Casimir inequalities for the spin-(½, 1) Heisenberg comb

Each cell n ∈ ℤ has spins aₙ and bₙ of lengths ½ and 1 (ħ = 1), and

H = Σₙ [aₙ·aₙ₊₁ − 2 aₙ·bₙ].

Bound the ground-state energy per cell, e, in exact rationals by adding angular momenta.

Bounds and percentage ranges are rounded outwards (lower ends down, upper ends up). The gap and percentages come from the printed bounds.

Averaged over n, let x = ⟨aₙ·aₙ₊₁⟩ and y = ⟨aₙ·bₙ⟩, so that e = x − 2y. A block here is two groups of spins, with one coupling inside each and one between them. The pairs in a group of total length A add up to [A(A + 1) − Σs(s + 1)]/2, and groups of lengths A ≥ B have a scalar product in [−B(A + 1), AB]. A block's lowest level is a linear inequality on the means, and a linear program combines these.

Single bonds give x ≥ −3/4 and y ≤ 1/2, so e ≥ −3/4 − 1 = −7/4 = −1.75.

Blocks of three spins:
- a₂·(a₁ + a₃) ≥ −½×(1 + 1), so x ≥ −1/2 (the last optimum had −3/4).
Then e = x − 2y ≥ −1/2 − 1 = −3/2 = −1.5. An optimal point is x = −1/2, y = 1/2. Such blocks of four, five or six gain nothing in x and y alone.

All two-group blocks of up to six among seven consecutive spins (ordered a₁, b₁, a₂, …), with 10 unknowns, stay at −3/2.

From above, take products of blocks in which two groups at full length are coupled to their least total spin. The projection theorem gives the moments, and a bond between blocks has their product. Periods of 1, 2, 3 and 4 cells were searched.
- Single spins, repeated every two cells: point a₁, b₁ up and a₂, b₂ down. Then x = −1/4 and y = 1/2, so e ≤ −5/4 = −1.25.
- Pairs: nothing lower was found.
- Up to five spins: nothing lower was found.

Numerically, locally translation-invariant density matrices on 9 spins certify e ≥ −1.350 (2 s for the best cluster tried), and a matrix-product state of bond dimension 32 certifies e ≤ −1.337 (1 s). The gap between the rational bounds −3/2 and −5/4 is 0.250, about 19% of |e| ≈ 1.337. By the numerical bounds, the rational lower bound's own error is 60 to 66% of that gap.

The matrix-product state has x = −0.356 and y = 0.490 (uncertified). Its excess over −3/2 is the sum of each inequality's slack times its multiplier:

inequality | slack | multiplier | product
x ≥ −1/2 | 0.144 | 1 | 0.144
y ≤ 1/2 | 0.010 | 2 | 0.020

These products, from the rounded means, add up to 0.164.